Proving the ground-state spin of a seven-site cluster with 12 bonds as the repulsion varies

The seven sites have one orbital each, and the 12 bonds are 1–2–3–4–5, 6–7, 1–3, 1–7, 2–4, 2–5, 2–6, 3–5 and 3–6. The Hamiltonian is H = −t Σ hᵢⱼ + U Σ nᵢ↑nᵢ↓, where hᵢⱼ = Σσ (c†ᵢσ cⱼσ + h.c.) hops along a bond. Here t = −1, so energies are in units of |t|.

E(S) is the finite model's lowest energy with five electrons and total spin S. Which spin is lowest at each point of 1 ≤ U ≤ 3?

Lower bounds are rounded down, intervals where the spin is proved are rounded inwards, and those that contain a crossing outwards. Percentages come from the printed intervals.

The one-electron levels are −2.499, −1 (twice), −0.504, 0, 1.279 and 3.724, so five free electrons leave an open shell, with three in the two orbitals at −1. Values on a grid prove nothing in between, but each E is a minimum of functions linear in U, and so is concave. It therefore lies above the chord through any two lower bounds, between their points, and below the straight line ⟨H(U)⟩ of any one trial state, whose slope is that state's number of doubly occupied sites. The lower bounds below come from verified Cholesky factorizations (the numbers of multiplets are 490 for S = 1/2 and 224 for S = 3/2; 0.4 s in all), and the lines from the lowest state at each point, rounded upwards.

U | E(1/2) ≥ | line above E(1/2) | E(3/2) ≥ | line above E(3/2) | other spins ≥
1 | −7.1856 | −7.8747 + 0.6892U | −7.0477 | −7.4535 + 0.4059U | −5.0029
1.55 | −6.8415 | −7.7168 + 0.5648U | −6.8383 | −7.3903 + 0.3563U | −5.0029
1.8 | −6.7067 | −7.6331 + 0.5148U | −6.7519 | −7.3547 + 0.335U | −5.0029
3 | −6.2157 | −7.0901 + 0.2916U | −6.4052 | −7.1454 + 0.2468U | −5.0029

The lines above E(3/2) from U = 1.8 and 3 meet at U ≈ 2.373, at a height of −6.5597. The nearest rival chord, under E(1/2), is at −6.4722 there and clears both ends too, so S = 3/2 on that whole interval. Between U = 1.55 and 1.8, the chord under E(3/2) minus the line −7.7168 + 0.5648U above E(1/2) goes from 0.00306 to −0.05174, which gives S = 1/2 from 1.55 up to 1.5639. Between U = 1.8 and 1.55, the chord under E(1/2) minus the line −7.3547 + 0.335U above E(3/2) goes from 0.0450 to −0.00605, which gives S = 3/2 from 1.8 down to 1.580. The points were chosen one at a time, each near the middle of a long stretch that was still open. Using every interval's chords and the lines from its two ends, they decide this much:

point added | proved | share of the range left open
1 and 3 | S = 1/2 on (1, 1.37); S = 3/2 on (2.21, 3) | 42%
1.8 | S = 1/2 on (1, 1.48); S = 3/2 on (1.63, 3) | 7.5%
1.55 | S = 1/2 on (1, 1.5639); S = 3/2 on (1.569, 3) | 0.26%

The doublet and the quartet cross somewhere in 1.5639 ≤ U ≤ 1.5690. At U = 1.55 their lines' slopes are 0.5648 and 0.3563, so raising U favours the quartet.